Moment hierarchy for the spin-1/2 Heisenberg model on the pendant-spin hexaboride net, J = (1, 1, 1)

Spins 1/2 sit on the infinite hexaboride net with one extra site hanging from every site. Its 3D cell has twelve sites (A1 to A6, B1 to B6), and A5(1,0,0) is A5 shifted by (1,0,0) cells. Each cell's 21 bonds form three symmetry classes:
class 1, J₁ = 1: A1–A2, A1–A3, A1–A4, A1–A6, A2–A3, A2–A4, A2–A5, A3–A5, A3–A6, A4–A5, A4–A6, A5–A6 (making octahedra)
class 2, J₂ = 1: A1–A5(1,0,0), A2–A6(0,−1,0), A3–A4(0,0,−1) (making dimers)
class 3, J₃ = 1: A1–B1, A2–B2, A3–B6, A4–B5, A5–B4, A6–B3 (to the pendant sites, making dimers)
H = Σ J Sᵢ·Sⱼ counts each bond once, with ħ = 1. Bound the ground-state energy per site, e.

Bounds and proved ranges are rounded outwards (lower ends down, upper ends up), and a tiny safety margin can shift even round values. Gaps and percentages come from the printed numbers.

Let c₁, c₂, c₃ be the means of ⟨S·S⟩ over each class. Then e = c₁ + 0.25 c₂ + 0.5 c₃. Squares give a first bound. Their four-spin terms cancel by S×S = iS, and an unbonded pair is given its extreme S·S.
Let S be A1's spin, and L₁ the sum over A2, A3, A4, A6, L₂ the spin of A5(1,0,0) and L₃ the spin of B1. For U = −1.92 S − 0.2 L₁ − 0.2 L₂ − 0.46 L₃ + iS×(0.36 L₁ + 0.45 L₂ + L₃) and V = 0.97 + S·(0.36 L₁ + 0.45 L₂ + L₃),
  0 ≤ U†·U + V² = 3.7057 + 2.5752 S·L₁ + 2.9865 S·L₂ + 5.6264 S·L₃ + 0.1372 L₁² + 0.323 L₁·L₂ + 0.724 L₁·L₃ + 0.191875 L₂² + 0.859 L₂·L₃ + 0.9616 L₃².
On average S·L₁ = 4c₁, S·L₂ = c₂, S·L₃ = c₃, L₁² ≤ 4 + 8c₁, L₁·L₂ ≤ 1, L₁·L₃ ≤ 1, L₂² = 0.75, L₂·L₃ ≤ 0.25 and L₃² = 0.75, so 11.3984 c₁ + 2.9865 c₂ + 5.6264 c₃ ≥ −1021017/160000.
Multiplying by 0.08773 gives e ≥ −0.55984 + R, with the remainder R = 0.00002 c₁ − 0.01201 c₂ + 0.0064 c₃ (rounded away from zero). Since c₁ ≥ −3/4, c₂ ≤ 1/4 and c₃ ≥ −3/4, R ≥ −0.00782. So e ≥ −0.5677.

Any state bounds e from above. These repeat a unit along the given cell vectors, perhaps with commuting or disjoint gates on top, so that interval arithmetic can evaluate them on the infinite lattice.
optimized unit | repeated by | e ≤
24 unentangled spins | (1,1,0) (1,0,1) (0,1,1) | −0.3125 + 10⁻⁶
24 spins with 42 commuting gates exp(−iθSᶻSᶻ), one a bond, in local axes | (1,1,0) (1,0,1) (0,1,1) | −0.4315
two 12-site clusters | (1,1,0) (1,0,1) (0,1,1) | −0.4488
two 12-site clusters joined by six 4-site gates | (1,1,0) (1,0,1) (0,1,1) | −0.4668

The matrix ⟨P†Q⟩ over any list of operators is positive semidefinite in every state. A ground state averaged over symmetries keeps its energy, so entries can be equated under translations and 48 point operations, and many vanish or coincide by spin symmetries and time reversal. Optimizing over the remaining entries, or moments, is a semidefinite program, whose dual certificate is verified in interval arithmetic. Lists are centred on A1 and B1, with 1 included, and reach is the sum of an operator's sites' distances from the centre, in bonds. For example, with A1, A2, A5(1,0,0) as sites 0 to 2, the matrix's real part, summed over components, includes
P \ Q | S₀ | S₁ | S₂ | iS₀×S₁ | iS₀×S₂
S₀ | 3/4 | c₁ | c₂ | −c₁ | −c₂
S₁ | c₁ | 3/4 | ⟨S₁·S₂⟩ | c₁ | 0
S₂ | c₂ | ⟨S₁·S₂⟩ | 3/4 | 0 | c₂
iS₀×S₁ | −c₁ | c₁ | 0 | 3/8 − (1/2)c₁ | (1/2)⟨S₁·S₂⟩
iS₀×S₂ | −c₂ | 0 | c₂ | (1/2)⟨S₁·S₂⟩ | 3/8 − (1/2)c₂

rung | operators added (how many at each centre) | moments | e ≥ | relative gap to −0.4668 | uncertified c₁, c₂, c₃ | seconds
1 | Sᵢ to reach 1 (7+2) | 7 | −0.9376 | 101% | −0.38, −0.75, −0.75 | <0.1
2 | Sᵢ to reach 4 (111+52) | 168 | −0.9376 | 101% | −0.38, −0.75, −0.75 | 0.1
3 | Sᵢ·Sⱼ on bonds to reach 4 (31+10) | 209 | −0.6600 | 41% | −0.25, −0.47, −0.59 | 0.2
4 | Sᵢ×Sⱼ on bonds to reach 5 (65+27) | 450 | −0.4901 | 5.0% | −0.16, −0.27, −0.53 | 0.6
5 | rank-2 SᵢSⱼ on bonds to reach 4 (31+10) | 450 | −0.4901 | 5.0% | −0.16, −0.27, −0.53 | 0.6
6 | products of spins two steps apart to reach 2 (75+15) | 849 | −0.4857 | 4.0% | −0.15, −0.25, −0.55 | 1
7 | three-spin products to reach 2 (60+0) | 1365 | −0.4836 | 3.6% | −0.14, −0.25, −0.55 | 3
8 | Sᵢ·Sⱼ on bonds to reach 6 (81+31); Sᵢ×Sⱼ on bonds to reach 6 (81+31); rank-2 SᵢSⱼ on bonds to reach 6 (81+31); products of spins two steps apart to reach 3 (123+15); three-spin products to reach 5 (320+60) | 4435 | −0.4804 | 2.9% | −0.14, −0.25, −0.56 | 42
Rank 2 is the symmetric traceless part of the tensor product, and pairs two steps apart get all three products. Three-spin products live on connected triples, as Sᵢ(Sⱼ·Sₖ) and Sᵢ·(Sⱼ×Sₖ). The levels of a two-arm star require c₂ + c₃ ≥ −1, but rungs 1, 2 and 3 have −1.50, −1.50 and −1.06. Rung 4 has −0.80.

Starting from rung 7's −0.4836, each group of operators is either dropped or extended by one shell, and the extensions' gains were used to choose rung 8:
operators | e ≥ if dropped | next reach (how many) | moments | e ≥ if extended
Sᵢ | −0.4954 | 5 (205+111) | 2065 | −0.4832
Sᵢ·Sⱼ on bonds | −0.4837 | 5 (65+27) | 1538 | −0.4836
Sᵢ×Sⱼ on bonds | −0.4939 | 6 (81+31) | 1458 | −0.4836
rank-2 SᵢSⱼ on bonds | −0.4836 | 5 (65+27) | 1538 | −0.4836
products of spins two steps apart | −0.4862 | 3 (123+15) | 1522 | −0.4833
three-spin products | −0.4857 | 3 (144+20) | 1709 | −0.4821
Dropping Sᵢ costs most, 0.0118 or 70% of that rung's gap. Of the extensions that were run, that of three-spin products gains most, 0.0015 or 8.9% of that rung's gap. Adding Sᵢ·Sⱼ on bonds gained 0.2776 at first, but only 0.0001 of that is lost by dropping them now.

Rung 8 raises the −0.5677 worked out above to −0.4804, with a separate certificate that isn't printed. So −0.4804 ≤ e ≤ −0.4668, which is 0.1543 to 0.1679 below the unentangled state's −0.3125. Diagonalizing 12 sites with periods (1,0,0) (0,1,0) (0,0,1) gives an uncertified −0.4401, which the upper bound rules out for the infinite lattice. Minimizing and maximizing a mean under rung 7 and e ≤ −0.4668 bounds it too.
symmetry-averaged mean | rung 8, uncertified | best trial state | proved range
c₁ | −0.138 | −0.116 | −0.190 to −0.082
c₂ | −0.248 | −0.160 | −0.419 to −0.075
c₃ | −0.561 | −0.622 | −0.674 to −0.408
S·S on A1–B4(1,0,0) (2 steps) | 0.187 | not run | 0.039 to 0.246
S·S on A1–A5 (2 steps) | 0.146 | not run | −0.001 to 0.233
S·S on A1–B4 (3 steps) | −0.156 | not run | −0.322 to 0.032
S·S on A1–B2(1,0,0) (3 steps) | −0.070 | not run | not run
S·S on A1–A5(1,1,0) (4 steps) | 0.034 | not run | not run

At other values of the spin S, rung 7 and a state with commuting gates, its repeating unit and angles chosen afresh for each row, give these bounds, beside the rung's uncertified means, all divided by S²:
S | e/S² ≥ | e/S² ≤ | relative gap | c₁ | c₂ | c₃ | S·S on A1–B4(1,0,0)
1 | −1.5659 | −1.4611 | 7.2% | −0.56 | −1.07 | −1.47 | 0.90
3/2 | −1.4525 | −1.3868 | 4.7% | −0.54 | −1.06 | −1.29 | 0.94
2 | −1.3984 | −1.3512 | 3.5% | −0.53 | −1.05 | −1.21 | 0.95
5/2 | −1.3669 | −1.3304 | 2.7% | −0.53 | −1.04 | −1.16 | 0.96
3 | −1.3463 | −1.3166 | 2.3% | −0.52 | −1.03 | −1.13 | 0.97